Temple and Schur bounds for Ni₄ as a cubane

All 4 sites are Ni²⁺ (s = 1). H = Σ J Sᵢ·Sⱼ over 6 bonds (model values, cm⁻¹):
J = 11 on 1–3
J = 10 on 1–4, 2–4, 3–4
J = 9 on 2–3
J = 8 on 1–2
Bound E(S), the lowest energy of total spin S, and find the ground state's spin.

Bounds are rounded outwards (lower ones down, upper ones up), and the squared elements w and the terms of Schur's sum are rounded up. Errors and differences come from the printed numbers.

With S(…) summing spins, H is H₀ = 11 S₁·S₃ + 8 S(1,3)·S₂ + 10 S(1,2,3)·S₄ plus V = S₂·S₃. If S(1,3) and S(1,2,3) have spins a and b, H₀ has Kambe's levels ε = 1.5 a(a+1) − b(b+1) + 5 S(S+1) − 40. Also S₂·S₃ ≥ −1×(1 + 1) = −2.

By Weyl, a sector's nth level is at least its nth ε − 2; ρ is this bound for n = 2. Its first Kambe state has ⟨H⟩ = η ≥ E, where each bond of V adds J × projection factors × the dot product of the groups it joins. V's squared elements w to other states follow from 6j symbols, and only nonzero ones are listed. Temple gives E ≥ η − Σw/(ρ − η) if η < ρ. The Schur complement gives E ≥ L if L < ρ and Σ w/(ε − 2 − L) ≤ η − L.

S = 0, 3 multiplets: (a, b) = (0, 1) at ε = −42, (1, 1) at −39, (2, 1) at −33.
  η = −42 + 0 = −42, and ρ = −41.
  To (1, 1) at −39: w < 1.334
  Temple: E ≥ −42 − 1.334/1 ≥ −43.334.
  Schur: L = −42.759 works, as 1.334/1.759 ≤ 0.7584 ≤ 0.759.

S = 1, 6 multiplets: (a, b) = (1, 2) at ε = −33, (0, 1) at −32, (1, 1) at −29, (1, 0) at −27, …
  η = −33 + 1×(1/2) = −32.5, and ρ = −34.
  To (2, 2) at −27: w = 3/4 = 0.75
  Temple fails, as η ≥ ρ.
  Schur: L = −34.001 works, as 0.75/5.001 ≤ 0.15 ≤ 1.501. Only L < ρ stops L from rising, although V doesn't couple the first state to the second.

Diagonalization certifies −42.45876 ≤ E(0) ≤ −42.45875. Errors from that upper end, relative to η − E ≈ −42 + 42.45875 = 0.45875, with Schur and Ritz keeping the lowest Kambe states exactly:
  Weyl: ≥ −44 (336%)
  Temple: ≥ −43.334 (191%)
  1 state: ≥ −42.759 (65%), ≤ −42 (100%)
  2 states: ≥ −42.45924 (0.11%), ≤ −42.4517 (1.5%)

For other spins Weyl gives E(2) ≥ −15 from (1, 2), E(3) ≥ 15 from (1, 2), E(4) ≥ 55 from (2, 3). So S = 0 is lowest, by between −34.001 + 42.45875 = 8.45775 and −32.5 + 42.45876 = 9.95876 cm⁻¹.